Is there a complete gap above band 3 of a hexagonal lattice with plane group p6mm?

An atom in the infinite continuum has H = −∇² + V with

V = 2 [cos x + cos y + cos(x − y)] + 2 [cos(2x − y) + cos(x − 2y) + cos(x + y)] + 2 [cos 2x + cos 2y + cos(2x − 2y)] + 1.5 [cos(3x − 2y) + cos(3x − y) + cos(2x − 3y) + cos(2x + y) + cos(x − 3y) + cos(x + 2y)].

The coordinates are the phases bᵢ·r of the cell's reciprocal basis, so ∇² = ∂x² + ∂x∂y + ∂y², with energies in units of ħ²b₁²/2m. Reciprocal vectors G = (h, j) have integer entries, and |G|² = h² + hj + j². Bound Δ = min E₄(k) − max E₃(k), over the whole Brillouin zone of the primitive cell.

Bounds are rounded outwards (lower ones down, upper ones up), and squared distances are rounded up. Percentages and bounds on Δ come from the printed numbers, unless marked “before rounding” or “by slope”.

Term by term V ≥ −(2×3 + 2×3 + 2×3 + 1.5×6) = −27, and subdividing the cell proves V ≥ v = −5.06. Treated as separate oscillators (uncertified), the wells give no gap above band 3, to the digits shown.

well at (in units of π) | per primitive cell | V | curvatures κ | quanta √(2κ) | lowest level
(0, 0.52) | 6 | −5.06 | 7.45, 23.7 | 3.86, 6.88 | 0.31
(2/3, 4/3) | 2 | −4.50 | 14.3, 14.3 | 5.35, 5.35 | 0.85
(0, 1) | 3 | −1.00 | 1.50, 3.50 | 1.73, 2.65 | 1.19

Symmetry and time reversal leave 1/12 of the zone, a triangle with corners Γ = (0, 0), M = (1/2, 0) and K = (1/3, 1/3), where |k|² ≤ 1/3. Plane waves up to a cutoff give upper bounds. On the rest H(k) ≥ d(G) = (|G| − |k|max)² − 5.06. If every d exceeds −0.4, subtracting Σ V|G⟩⟨G|V/(d + 0.4) over them (Schur) gives a lower matrix, whose levels below −0.4 are lower bounds at every k. Where a coarse search puts the edges, the two matrices give:

G² up to | waves | least d | E₃ at Γ | E₄ at M
3 | 13 | (√4 − 0.577)² − 5.06 ≈ −3.0 | ≤ −0.046, no lower bound | ≤ −0.274, no lower bound
4 | 19 | (√7 − 0.577)² − 5.06 ≈ −0.8 | ≤ −0.295, no lower bound | ≤ −0.359, no lower bound
13 | 55 | (√16 − 0.577)² − 5.06 ≈ 6.7 | [−1.220, −0.981] | [−0.763, −0.683]
27 | 97 | (√28 − 0.577)² − 5.06 ≈ 17.2 | [−1.0544, −1.0504] | [−0.7215, −0.7149]
49 | 187 | (√52 − 0.577)² − 5.06 ≈ 39.0 | [−1.053015, −1.052974] | [−0.719111, −0.719065]

With 187 waves, the symmetry points and corners show that Δ ≤ −0.719 + 1.054 = 0.335:

k | levels for V = 0 | lower bands, roughly | E₃ | E₄
Γ | 0, 1 (×6) | −1.55, −1.05 | [−1.054, −1.052] | [−0.555, −0.554]
M | 1/4 (×2), 3/4 (×2) | −1.39, −1.32 | [−1.113, −1.112] | [−0.720, −0.719]
K | 1/3 (×3), 4/3 (×3) | −1.36, −1.26 | [−1.260, −1.259] | [−0.525, −0.524]

In between, use that H(k) − |k|² is affine in k. Cut the domain into six cells and freeze the three lowest states of each centre. Their top Ritz value is at least E₃ and convex in k, so the corners prove E₃ ≤ −1.040:

corners | top Ritz value there
Γ, (1/8, 0), (1/24, 1/24) | −1.040, −1.056, −1.055
(1/24, 1/24), (1/8, 0), (1/12, 1/12) | −1.053, −1.058, −1.065
(1/12, 1/12), (1/4, 0), (1/6, 1/6) | −1.056, −1.067, −1.106
(1/8, 0), (1/4, 0), (1/12, 1/12) | −1.059, −1.076, −1.059
(1/6, 1/6), M, K | −1.095, −1.048, −1.229
(1/4, 0), M, (1/6, 1/6) | −1.070, −1.087, −1.094

For E₄, cut the domain afresh, and in each cell add to the lower matrix a large multiple of the projector on the centre's three lowest states. That has rank three, so the least eigenvalue μ is still at most E₄. For any point c, μ − |k − c|² is concave in k, so its least value at the corners bounds the whole cell. With rounded entries this gives E₄ ≥ −0.738:

corners | μ there | c | squared distance to c | least difference
Γ, (1/4, 0), (1/6, 1/6) | −0.600, −0.688, −0.686 | (0.21, 0.08) | 0.068, 0.005, 0.006 | −0.693
(1/6, 1/6), (1/3, 1/12), K | −0.673, −0.708, −0.545 | (1/3, 1/12) | 0.021, 0, 0.063 | −0.708
(1/4, 0), (1/3, 1/12), (1/6, 1/6) | −0.693, −0.696, −0.667 | (0.3, 0.05) | 0.008, 0.004, 0.016 | −0.701
(1/4, 0), M, (1/3, 1/12) | −0.687, −0.726, −0.700 | (0.45, 0) | 0.040, 0.003, 0.011 | −0.729
(1/3, 1/12), (5/12, 1/6), K | −0.711, −0.650, −0.537 | (1/3, 1/12) | 0, 0.021, 0.063 | −0.711
(1/3, 1/12), M, (5/12, 1/6) | −0.694, −0.738, −0.663 | M | 0.021, 0, 0.021 | −0.738

Conversely, E₃ ≥ −1.053015 at Γ and E₄ ≤ −0.719065 at M, so Δ ≤ 0.333950. The slack is the distance to that, as a share of its size. Now bisect the worst cell repeatedly, each half keeping its parent's bound if that is better. Here the corner values and distances aren't rounded. For comparison, the last column uses only that √(E + 5.06) has slope at most 1 in k, with at least as many cells.

cells | max E₃ ≤ | min E₄ ≥ | Δ ≥ | slack | time | Δ ≥, by slope
1 + 1 | −0.845 | −0.793 | 0.052 | 84% | 46 ms | −2.381
6 + 6 | −1.040 | −0.738 | 0.302 | 9.6% | 0.2 s | −0.843
24 + 24 | −1.05297 | −0.71922 | 0.33375 | 0.060% | 0.9 s | −0.208
24 + 100 | −1.052974 | −0.719111 | 0.333863 | 0.026% | 2.6 s | 0.123

So 0.333863 ≤ Δ ≤ 0.333950, and the gap is complete. Before rounding, the cutoff's uncertainty in the two levels behind the upper bound makes up nearly all of this interval. Discarding the cells whose bounds rule them out puts the maximum within 0.073 of Γ and the minimum within 0.019 of M, up to symmetry, so the gap is indirect.

The same proof at other depths gives:

V scaled by | max E₃ | min E₄ | Δ
0.25 | [0.643, 0.644] | [0.607, 0.608] | [−0.037, −0.035]
0.5 | [0.155, 0.156] | [0.217, 0.218] | [0.061, 0.063]
0.75 | [−0.417, −0.416] | [−0.231, −0.230] | [0.185, 0.187]
1 | [−1.053015, −1.052974] | [−0.719111, −0.719065] | [0.333863, 0.333950]

The gap opens between 0.25 and 0.5 times this depth.